Which solvable potential comes closest to a Coulomb potential with core polarization?

In the continuum in three dimensions, H = −½∇² + V(r) in atomic units, with V(r) = −1/r − 10/(r² + 1)². With n radial nodes, bound the levels (n = 0, ℓ = 0), (n = 0, ℓ = 1), (n = 1, ℓ = 0) and (n = 1, ℓ = 1) by pointwise comparison with solvable potentials. Errors, in brackets, are relative to the binding energy.

Bounds are rounded outwards (lower ones down, upper ones up). Errors and the gap come from the printed numbers.

Let U be V plus the centrifugal term. If U − W ≥ c everywhere, min–max puts each level above c plus W's level, and U − W ≤ c puts it below. Each c is proved in interval arithmetic, for rounded parameters. Only some of the forms tried are listed. On each side the last is the best, leaving aside any that barely improves on a simpler one. Errors are measured from the middle of the node count's interval.

For n = 0, ℓ = 0, U = −1/r − 10/(r² + 1)², and a validated node count gives −5.390 < E < −5.389.
- The Coulomb form, W = ½[s(s − 1)/r² − b/r], has the level ½[−b²/(2n + 2s)²]. With s = 1 and b = 5.12: W = −2.56/r and U − W ≥ −3.534, tightest at r ≈ 0.39. Adding ½[−(5.12/2)²] ≈ −3.277 gives E ≥ −6.82 (27%).
- The Pöschl–Teller form, W = ½[α²s(s − 1)/sinh²(αr) − α²b(b + 1) sech²(αr)], has the level ½[−α²(b − s − 2n)²] if b > s + 2n. With α = 1.8, s = 0.83 and b = 2.17: W = −0.228582/sinh²(1.8r) − 11.143818 sech²(1.8r) and U − W ≥ −2.808, tightest at r ≈ 0.16 and 0.61. Adding ½[−(1.8·1.34)²] ≈ −2.909 gives E ≥ −5.72 (6.1%).
- From below, the search found no gain from moving s away from 1 in the Coulomb form.
- Kratzer, with s = 1.82 and b = 13.6: W = 0.7462/r² − 6.8/r and U − W ≤ 2.64, tightest at r ≈ 0.30 and 1.3. Adding ½[−(13.6/3.64)²] ≈ −6.9798 gives E ≤ −4.33 (20%).
- Pöschl–Teller, with α = 1.4, s = 1 and b = 3.21: W = −13.243818 sech²(1.4r) and U − W ≤ 0.007, tightest at r ≈ 0.50 and ∞. Adding ½[−(1.4·2.21)²] ≈ −4.786 gives E ≤ −4.77 (11%).
- The trigonometric Rosen–Morse form, W = ½[s(s − 1)α²/sin²(αr) − bα cot(αr)], has the level ½[−b²/(2n + 2s)² + α²(n + s)²] inside a wall at π/α. With α = 1.9, s = 1.25 and b = 5.51: W = 0.5640625/sin²(1.9r) − 5.2345 cot(1.9r) and U − W ≤ −5.234, tightest at r ≈ 0.19 and 0.74. Adding ½[2.375² − (5.51/2.5)²] ≈ 0.392 gives E ≤ −4.84 (10%).
The gap is 16%. This is how far the two best curves lie from U:
r | 0.12 | 0.27 | 0.49 | 0.8 | 1.2
probability inside r | 2% | 15% | 49% | 85% | 98%
Pöschl–Teller, below | 0.22 | 0.19 | 0.06 | 0.14 | 0.88
trigonometric Rosen–Morse, above | 1.30 | 0.21 | 0.29 | 0.03 | 2.75

For n = 0, ℓ = 1, U = −1/r − 10/(r² + 1)² + 1/r², and a validated node count gives −1.4646 < E < −1.4645.
- Pöschl–Teller, with α = 1.4, s = 1.87 and b = 2.76: W = 1.594362/sinh²(1.4r) − 10.170048 sech²(1.4r) and U − W ≥ −0.7436, tightest at r ≈ 1.1. Adding ½[−(1.4·0.89)²] ≈ −0.7763 gives E ≥ −1.520 (3.8%).
- Pöschl–Teller, with α = 1.3, s = 2 and b = 3.2: W = 1.69/sinh²(1.3r) − 11.3568 sech²(1.3r) and U − W ≤ 0, tightest at r ≈ 0.71 and ∞. Adding ½[−(1.3·1.2)²] ≈ −1.217 gives E ≤ −1.21 (17%).
- Kratzer, with s = 2.58 and b = 15.8: W = 2.0382/r² − 7.9/r and U − W ≤ 3.369, tightest at r ≈ 1.1. Adding ½[−(15.8/5.16)²] ≈ −4.688 gives E ≤ −1.31 (11%).
- The Eckart form, W = ½[s(s − 1)α²/sinh²(αr) − bα coth(αr)], has the level ½[−b²/(2n + 2s)² − α²(n + s)²] if b > 2α(n + s)². With α = 0.74, s = 2.87 and b = 21.7: W = 1.46945722/sinh²(0.74r) − 8.029 coth(0.74r) and U − W ≤ 8.042, tightest at r ≈ 0.47 and 1.2. Adding ½[−(21.7/5.74)² − 2.1238²] ≈ −9.401 gives E ≤ −1.35 (7.8%).

For n = 1, ℓ = 0, U = −1/r − 10/(r² + 1)², and a validated node count gives −0.7260 < E < −0.7259.
- Pöschl–Teller, with α = 1.3, s = 0.77 and b = 3.34: W = −0.1496495/sinh²(1.3r) − 12.248782 sech²(1.3r) and U − W ≥ −0.6663, tightest at r ≈ 0.18 and 1.7. Adding ½[−(1.3·0.57)²] ≈ −0.2745 gives E ≥ −0.941 (30%).
- Kratzer, with s = 1.42 and b = 9.17: W = 0.2982/r² − 4.585/r and U − W ≤ 1.3455, tightest at r ≈ 0.18 and 1.7. Adding ½[−(9.17/4.84)²] ≈ −1.7948 gives E ≤ −0.449 (38%).
- Eckart, with α = 0.47, s = 1.61 and b = 11.6: W = 0.108472945/sinh²(0.47r) − 2.726 coth(0.47r) and U − W ≤ 2.726, tightest at r ≈ 0.22, 1.8 and ∞. Adding ½[−(11.6/5.22)² − 1.2267²] ≈ −3.2215 gives E ≤ −0.495 (32%).

For n = 1, ℓ = 1, U = −1/r − 10/(r² + 1)² + 1/r², and a validated node count gives −0.1451 < E < −0.1450.
- Pöschl–Teller, with α = 0.89, s = 1.45 and b = 3.6: W = 0.258422625/sinh²(0.89r) − 6.558588 sech²(0.89r) and U − W ≥ −0.2128, tightest at r ≈ 0.52 and 3.4. Adding ½[−(0.89·0.15)²] ≈ −0.0089 gives E ≥ −0.222 (53%).
- Eckart, with α = 0.62, s = 2 and b = 12.8: W = 0.3844/sinh²(0.62r) − 3.968 coth(0.62r) and U − W ≥ 3.7879, tightest at r ≈ 0.86 and 3.7. Adding ½[−(12.8/6)² − 1.86²] ≈ −4.0054 gives E ≥ −0.218 (50%).
- Coulomb, with s = 2 and b = 2: W = 1/r² − 1/r and U − W ≤ 0, tightest at r = ∞. Adding ½[−(2/6)²] ≈ −0.0556 gives E ≤ −0.055 (62%).

By these comparisons, the step from (n = 0, ℓ = 1) up to (n = 1, ℓ = 0) is between 0.40 and 1.03, which proves their order.